Ground state of a quantum graph with four independent loops and two Dirichlet ends

The wires are AB, AF, BD, BE, CD, CE, DO, FO of length 1; AC, DE, DF of length 2. On each, the Hamiltonian is −d²/dx². At an end marked O, ψ = 0. At the vertices A to F, ψ is continuous and its outgoing slopes add up to zero. Bound the lowest level λ₁.

Bounds are rounded outwards (lower ones down, upper ones up), and the tabulated energies are rounded up. Gaps come from the printed bounds.

The total length is 14, and every point has two routes to O that share no wire, so rearrangement onto an interval gives λ₁ ≥ π²/196 ≥ 0.0503.

The torsion function w solves −w″ = 1. Its vertex values, named after the vertices, obey Σ(own − neighbour's)/ℓ = Σℓ/2, summed over a vertex's wires, of lengths ℓ:

5A − 2B − C − 2F = 4
−2A + 6B − 2D − 2E = 3
−A + 5C − 2D − 2E = 4
−2B − 2C + 8D − E − F = 7
−2B − 2C − D + 5E = 4
−2A − D + 5F = 4

So (A, B, C, D, E, F) = (2534, 2671, 2758, 2185, 2847, 1689)/298.

wire | ℓ | w, with x from the first end | maximum | ∫w | ∫w²
AB | 1 | 1267/149 + 143x/149 − x²/2 | 8.964 at x = 143/149 | 8.817 | 77.75
AC | 2 | 1267/149 + 205x/149 − x²/2 | 9.450 at x = 205/149 | 18.425 | 169.88
AF | 1 | 1267/149 − 348x/149 − x²/2 | 8.503 at A | 7.169 | 52.06
BD | 1 | 2671/298 − 337x/298 − x²/2 | 8.963 at B | 8.231 | 67.97
BE | 1 | 2671/298 + 325x/298 − x²/2 | 9.554 at E | 9.342 | 87.30
CD | 1 | 1379/149 − 212x/149 − x²/2 | 9.255 at C | 8.377 | 70.48
CE | 1 | 1379/149 + 119x/149 − x²/2 | 9.574 at x = 119/149 | 9.488 | 90.03
DE | 2 | 2185/298 + 629x/298 − x²/2 | 9.554 at E | 17.553 | 154.91
DF | 2 | 2185/298 + 25x/149 − x²/2 | 7.346 at x = 25/149 | 41/3 | 93.90
DO | 1 | 2185/298 − 1018x/149 − x²/2 | 7.332 at D | 3.749 | 18.54
FO | 1 | 1689/298 − 770x/149 − x²/2 | 5.668 at F | 2.917 | 11.19

For a positive function, the least value of −w″/w is a lower bound (Barta), so λ₁ ≥ 1/max w ≥ 0.1044. As a trial state, w gives λ₁ ≤ ∫w/∫w² ≈ 107.73/894.01, at most 0.1206.

A bound on λ₂ comes from the trace of the Green function. Between vertices it is the inverse R of the conductance matrix, and 596R has the lower triangle

A: 611
B: 431 623
C: 395 423 667
D: 293 353 365 399
E: 389 489 509 367 711
F: 303 243 231 197 229 399

Setting ψ = 0 at all vertices lowers no level, and reduces Σ1/λₙ by T = Σℓ(Rᵤᵤ + Rᵤᵥ + Rᵥᵥ)/3 = (1665 + 3346 + 1313 + 1375 + 1823 + 1431 + 1887 + 2954 + 1990 + 399 + 399)/1788 = 3097/298. It leaves the lowest levels π²/4 and π²/4. So 1/λ₁ ≤ T + 4/π², or λ₁ ≥ 0.09261, and 1/λ₂ ≤ T + 8/π² − 1/0.1206, or λ₂ ≥ 0.343.

The energy of w is 107.73/894.01 ≈ 0.1205, and its variance is 14/894.01 − 0.1205² ≈ 0.00114. Temple's bound is 0.1205 − 0.00114/(0.343 − 0.1205), so λ₁ ≥ 0.1153, above Barta's 0.1044. Each further step solves −v″ = w and replaces w by v. The table gives its energy and variance, and Temple's bound both with λ₂ ≥ 0.343 and with λ₂ ≥ 0.993, which an exact count of levels proves.

step | upper | variance | lower, with 0.343 | with 0.993 | smaller gap/upper | time so far
1 | 0.12051 | 0.00114 | 0.1153 | 0.1192 | 1.1% | <1 ms
2 | 0.12009957 | 4.01×10⁻⁶ | 0.1200815 | 0.1200949 | 0.0039% | 2 ms
3 | 0.120095695 | 4.55×10⁻⁸ | 0.120095490 | 0.120095642 | 4.4×10⁻⁵% | 3 ms